Lehmann's bounds on three ¹A₁′ levels of H₆⁴⁺ (centred pentagon, R = 3 bohr)

Two electrons move in the continuum around fixed nuclei: H(2), H(3), H(4), H(5) and H(6) go round a regular pentagon, at a distance R from H(1) at its centre, where R = 3. In atomic units Ĥ = h₁ + h₂ + 1/r₁₂, with h = −∇²/2 − 1/r_H(1) − 1/r_H(2) − 1/r_H(3) − 1/r_H(4) − 1/r_H(5) − 1/r_H(6). Energies omit the nuclear repulsion, 5·1/3 + 5·1/3.527 + 5·1/5.706 ≈ 3.961. The point group is D5h, with H(1) at (0, 0, 0) and H(2) at (3.00, 0, 0) and the others placed by symmetry. In the sector ¹A₁′ (totally symmetric), the levels are E₀ ≤ E₁ ≤ …, with each multiplet counted once. Enclose the lowest few together.

Energy bounds are rounded outwards (lower ones and ρ down, upper ones up), and certified gaps are rounded up. Heights above E₀ and their percentages come from the printed bounds.

The states of h below −0.8 are counted by the eigenvalues above 1 of its Birman–Schwinger kernel. Expanding that in 1224 Sturmians, with a bound on the rest, shows that eigenvalue number 26 is at most 0.983, so there are only 25: 4×a₁′ + 4×e₁′ + 3×e₂′ + 3×a₂″ + e₁″ + e₂″. Gaussian orbitals |i⟩ approximate those, and e₁″ + e₁′ + e₂′ + a₁′ more allow for correlation. Bounds on their residuals prove h ≥ Σ eᵢ|i⟩⟨i| − 0.8(1 − P), where P projects on all 32. These are the main ones used below, with their radius about the centre of charge, their mean inverse distance from each kind of centre (which shows where they sit) and their e:

orbital | √⟨r²⟩ | ⟨1/r_H(1)⟩ | ⟨1/r_H(2)⟩ | e
1a₁′ | 1.77 | 0.96 | 0.35 | −2.1876
1e₁′ | 2.87 | 0.41 | 0.40 | −1.8301
2a₁′ | 2.96 | 0.63 | 0.39 | −1.6710
1e₂′ | 3.21 | 0.34 | 0.43 | −1.6209
3a₁′ | 3.5 | 0.37 | 0.26 | −1.1293
4a₁′ | 4.9 | 0.36 | 0.24 | −0.9643

Without repulsion a configuration has its bare energy, the sum of its e. A state with an electron outside P is only known to lie above −2.1876 − 0.8 = −2.9876, a ceiling on every bound from these orbitals. Bazley's projection restores part of the repulsion: by Cauchy–Schwarz, 1/r₁₂ is at least the operator that is (Q r₁₂ Q)⁻¹ on a set Q of configurations and 0 elsewhere, so that replacement lowers every level.

Alone in Q, a configuration is lifted by 1/⟨r₁₂⟩, which is less than its true ⟨1/r₁₂⟩, while the others stay at their bare energies. The lowest few are:

sector | configuration | bare | ⟨r₁₂⟩ | bare + 1/⟨r₁₂⟩ | ⟨1/r₁₂⟩
¹A₁′ | (1a₁′)² | −2.1876 − 2.1876 = −4.3752 | 2.257 | −3.93 | 0.599
¹A₁′ | 1a₁′ 2a₁′ | −2.1876 − 1.6710 = −3.8586 | 3.026 | −3.53 | 0.520
¹A₁′ | (1e₁′)² | −1.8301 − 1.8301 = −3.6602 | 3.599 | −3.38 | 0.424
¹A₁′ | (2a₁′)² | −1.6710 − 1.6710 = −3.3420 | 3.811 | −3.08 | 0.368
¹A₁′ | 1a₁′ 3a₁′ | −2.1876 − 1.1293 = −3.3169 | 3.694 | −3.05 | 0.338
¹A₁′ | (1e₂′)² | −1.6209 − 1.6209 = −3.2418 | 3.442 | −2.95 | 0.450
¹A₁′ | 1a₁′ 4a₁′ | −2.1876 − 0.9643 = −3.1519 | 4.872 | −2.95 | 0.293

That projection supplies a ρ ≤ Eₙ. Take the lowest n Ritz functions ψ of K correlated Gaussians, with upper bounds λ and residuals r = (Ĥ − λ)ψ. If their matrix of (Ĥ − x)(Ĥ − ρ) has k negative eigenvalues, then at least k levels lie between x and ρ, so Eₙ₋ₖ > x. That is Lehmann's bound. Even with half its kinetic energy, h is certified to stay above −3.1. So with T the electrons' kinetic energy and any s > 0, Ĥ + c ≥ (T + s)/2 for c = 6.2 + s/2. Dividing the product by Ĥ + c gives a weighted bound, in which (ρ + c)μ takes the place of ‖r‖² when x is near λ, for a certified μ ≥ 2⟨r|(T + s)⁻¹|r⟩. For comparison, "one by one" estimates the gap from applying that to single functions from the top down, each taking as its ρ the better of the result for the level above and Bazley's bound on it.

¹A₁′ has 5·6/2 (a₁′⊗a₁′) + 5·6/2 (e₁′⊗e₁′) + 4·5/2 (e₂′⊗e₂′) + 3·4/2 (a₂″⊗a₂″) + 2·3/2 (e₁″⊗e₁″) + 1·2/2 (e₂″⊗e₂″) = 50 configurations. With Q made from the lowest orbitals:

orbitals | size of Q | E₀ ≥ | E₁ ≥ | E₂ ≥ | E₃ ≥
1 | 1 | −3.9323 | −3.8586 | −3.6602 | −3.3420
3 | 2 | −3.9249 | −3.8586 | −3.3649 | −3.3420
4 | 4 | −3.9178 | −3.4694 | −3.3169 | −3.3151
6 | 5 | −3.9172 | −3.4690 | −3.3169 | −3.3089
9 | 7 | −3.9151 | −3.4686 | −3.3169 | −3.3080
14 | 14 | −3.9099 | −3.4589 | −3.3043 | −3.1519
25 | 34 | −3.9083 | −3.4497 | −3.2986 | −3.0488
29 | 41 | −3.9065 | −3.4459 | −3.2979 | −3.0475
32 | 50 | −3.9049 | −3.4397 | −3.2951 | −3.0467

Take n = 3, ρ = −3.047, s = 1 and c = 6.7. In brackets is each Ritz value's gap to its weighted lower bound, with both rounded outwards:

K | λ₀ | λ₁ | λ₂ | seconds
6 | −3.848 (0.527) | −3.376 (0.738) | −3.226 (0.685) | 0.3
12 | −3.882 (0.111) | −3.403 (0.373) | −3.258 (0.332) | 0.8
24 | −3.890 (0.023) | −3.411 (0.077) | −3.273 (0.147) | 2.4
48 | −3.8921 (0.0052) | −3.414 (0.014) | −3.278 (0.025) | 8.9
96 | −3.89256 (0.00053) | −3.4151 (0.0020) | −3.2789 (0.0042) | 36
192 | −3.892606 (0.000077) | −3.41524 (0.00026) | −3.27906 (0.00048) | 140

At K = 192, the certified gaps compare with the estimates from the matrix's diagonal alone:

level | ‖r‖²/(ρ − λ) | unweighted gap | μ(ρ + c)/(ρ − λ) | weighted gap | one by one
E₀ | 0.0240/0.845606 ≈ 0.028 | 0.029 | 1.75×10⁻⁵·3.653/0.845606 ≈ 7.6×10⁻⁵ | 0.000077 | 0.00012
E₁ | 0.0278/0.36824 ≈ 0.075 | 0.076 | 2.57×10⁻⁵·3.653/0.36824 ≈ 0.00025 | 0.00026 | 0.00065
E₂ | 0.0252/0.23206 ≈ 0.11 | 0.11 | 3.02×10⁻⁵·3.653/0.23206 ≈ 0.00048 | 0.00048 | 0.00048

level | leading configurations (uncertified) | best enclosure | height above E₀
E₀ | (1a₁′)² 84%, 1a₁′ 2a₁′ 12% | [−3.892683, −3.892606] | —
E₁ | 1a₁′ 2a₁′ 49%, (1e₁′)² 26% | [−3.41550, −3.41524] | [0.477106, 0.477443] (±0.035%)
E₂ | (1e₁′)² 56%, 1a₁′ 2a₁′ 27% | [−3.27954, −3.27906] | [0.613066, 0.613623] (±0.045%)